Uncertainty principles compared for a three-term power-law potential in three dimensions

(a) A particle in three dimensions has H = −∇² + V with V = 4r² − 10/r + 2/r² (ħ²/2m = 1). E₀ is its lowest energy. Find which inequalities for the kinetic energy T bound E₀, and how well.
(b) As in (a), with V = 9r² − 10/r + 2/r².

Bounds are rounded outwards (lower ones down, upper ones up). Gaps and percentages come from the rounded numbers as printed.

(a) The ground state has no node, so work among radial states. Here ∇²ψ = ψ″ + 2ψ′/r, with weight r².

The radial field r^q has divergence (q + 2)r^(q − 1), so Cauchy–Schwarz gives 4T⟨r^(2q)⟩ ≥ (q + 2)²⟨r^(q − 1)⟩². The power means ⟨r^k⟩^(1/k) grow with k.

Hardy, q = −1. T ≥ (1/4)⟨1/r²⟩, so H ≥ U = 4r² − 10/r + 9/(4r²), and
  r²(U + 311/30) = 4r⁴ + 311r²/30 − 10r + 9/4 = 4(r² − 1/6)² + (117/10)(r − 50/117)² + 1/468 ≥ 0
gives E₀ ≥ −311/30 > −10.37.

Coulomb, q = 0. With s = 1/⟨1/r⟩, T ≥ 1/s², while ⟨r²⟩ ≥ s², ⟨1/r⟩ = 1/s and ⟨1/r²⟩ ≥ 1/s². So ⟨H⟩ ≥ F = 4s² − 10/s + 3/s², and
  s²(F + 57/8) = 4s⁴ + 57s²/8 − 10s + 3 = (s − 1/2)²(4s² + 4s + 4) + (49/8)(s − 4/7)² ≥ 0
gives E₀ ≥ −57/8 > −7.13.

Heisenberg, q = 1. With s = √⟨r²⟩, T ≥ 9/(4s²). But ⟨1/r⟩ ≥ 1/s points the wrong way for −10/r, so the minimum of 4s² − 10/s + 17/(4s²), about −3.665, is not shown to be a bound.

Sharing T. A share α holds off the attraction, as αT − 10⟨1/r⟩ ≥ −25/α by q = 0, and the rest uses q = 1, with s = √⟨r²⟩ and T ≥ 9/(4s²). The best share is near 1. For α = 15/16 the rest is at least F = 4s² + 137/(64s²), and
  s²(F − 35/6) = 4s⁴ − 35s²/6 + 137/64 = 4(s² − 35/48)² + 1/72 ≥ 0
gives E₀ ≥ −80/3 + 35/6 = −125/6 > −20.84.

Upper bound. The mean energy of any trial state is at least E₀. The state ψ = r e^(−ar) has ⟨rⁿ⁺¹⟩/⟨rⁿ⟩ = (n + 5)/(2a), and kinetic energy a²/3. So ⟨H⟩ = a²/3 + 30/a² − 5a + 2a²/3, which has a minimum near a = 3.32, and a = 7/2 gives E₀ ≤ 49/12 + 120/49 − 35/2 + 49/6 = −549/196 < −2.80.

A more flexible state does better. Take ψ = (1 + 9r/2)φ with φ = r e^(−9r/2), so that ψ′/φ = −81r/4 + 9/2 + 1/r. Averaging over the normalized φ², ⟨rⁿ⁺¹⟩/⟨rⁿ⟩ = (n + 5)/9, so ⟨1/r²⟩ = 27/4, ⟨1/r⟩ = 9/4, ⟨r⟩ = 5/9, ⟨r²⟩ = 10/27, ⟨r³⟩ = 70/243 and ⟨r⁴⟩ = 560/2187. Then
  norm = ⟨81r²/4 + 9r + 1⟩ = 15/2 + 5 + 1 = 27/2
  kinetic = ⟨6561r²/16 − 729r/4 − 81/4 + 9/r + 1/r²⟩ = 1215/8 − 405/4 − 81/4 + 81/4 + 27/4 = 459/8
  potential = ⟨81r⁴ + 36r³ + 4r² − 405r/2 − 99/2 + 8/r + 2/r²⟩ = 560/27 + 280/27 + 40/27 − 225/2 − 99/2 + 18 + 27/2 = −5287/54
and E₀ ≤ (459/8 − 5287/54)/(27/2) = −8755/2916 < −3.00.

So −7.13 ≤ E₀ ≤ −3.00, a gap of 47% of the zero-point energy (8.84). Numerically (uncertified) E₀ ≈ −3.050. On the same scale the lower bounds −10.37, −7.13 and −20.84 miss it by 83%, 46% and 201%, and the upper bounds −2.80 and −3.00 by 2.8% and 0.57%.

(b) Hardy, q = −1. T ≥ (1/4)⟨1/r²⟩, so H ≥ U = 9r² − 10/r + 9/(4r²), and
  r²(U + 19/2) = 9r⁴ + 19r²/2 − 10r + 9/4 = 9(r² − 1/6)² + (25/2)(r − 2/5)² ≥ 0
gives E₀ ≥ −19/2 = −9.5.

Coulomb, q = 0. With s = 1/⟨1/r⟩, T ≥ 1/s², while ⟨r²⟩ ≥ s², ⟨1/r⟩ = 1/s and ⟨1/r²⟩ ≥ 1/s². So ⟨H⟩ ≥ F = 9s² − 10/s + 3/s², and
  s²(F + 29/5) = 9s⁴ + 29s²/5 − 10s + 3 = (s − 1/2)²(9s² + 9s + 43/4) + (9/5)(s − 5/12)² ≥ 0
gives E₀ ≥ −29/5 = −5.8.

Heisenberg, q = 1. With s = √⟨r²⟩, T ≥ 9/(4s²). But ⟨1/r⟩ ≥ 1/s points the wrong way for −10/r, so the minimum of 9s² − 10/s + 17/(4s²), about −1.624, is not shown to be a bound.

Sharing T. A share α holds off the attraction, as αT − 10⟨1/r⟩ ≥ −25/α by q = 0, and the rest uses q = 1, with s = √⟨r²⟩ and T ≥ 9/(4s²). The best share is near 1. For α = 11/12 the rest is at least F = 9s² + 35/(16s²), and
  s²(F − 53/6) = 9s⁴ − 53s²/6 + 35/16 = 9(s² − 53/108)² + 13/648 ≥ 0
gives E₀ ≥ −300/11 + 53/6 = −1217/66 > −18.440.

Upper bound. The state ψ = r e^(−ar) has ⟨rⁿ⁺¹⟩/⟨rⁿ⟩ = (n + 5)/(2a), and kinetic energy a²/3. So ⟨H⟩ = a²/3 + 135/(2a²) − 5a + 2a²/3, which has a minimum near a = 3.76, and a = 4 gives E₀ ≤ 16/3 + 135/32 − 20 + 32/3 = 7/32 < 0.219.

A more flexible state does better. Take ψ = (1 + 5r)φ with φ = r e^(−5r), so that ψ′/φ = −25r + 5 + 1/r. Averaging over the normalized φ², ⟨rⁿ⁺¹⟩/⟨rⁿ⟩ = (n + 5)/10, so ⟨1/r²⟩ = 25/3, ⟨1/r⟩ = 5/2, ⟨r⟩ = 1/2, ⟨r²⟩ = 3/10, ⟨r³⟩ = 21/100 and ⟨r⁴⟩ = 21/125. Then
  norm = ⟨25r² + 10r + 1⟩ = 15/2 + 5 + 1 = 27/2
  kinetic = ⟨625r² − 250r − 25 + 10/r + 1/r²⟩ = 375/2 − 125 − 25 + 25 + 25/3 = 425/6
  potential = ⟨225r⁴ + 90r³ + 9r² − 250r − 50 + 10/r + 2/r²⟩ = 189/5 + 189/10 + 27/10 − 125 − 50 + 25 + 50/3 = −1109/15
and E₀ ≤ (425/6 − 1109/15)/(27/2) = −31/135 < −0.229.

So −5.800 ≤ E₀ ≤ −0.229, a gap of 51% of the zero-point energy (10.9). Numerically (uncertified) E₀ ≈ −0.3094. On the same scale the lower bounds −9.500, −5.800 and −18.440 miss it by 84%, 50% and 166%, and the upper bounds 0.219 and −0.229 by 4.8% and 0.74%.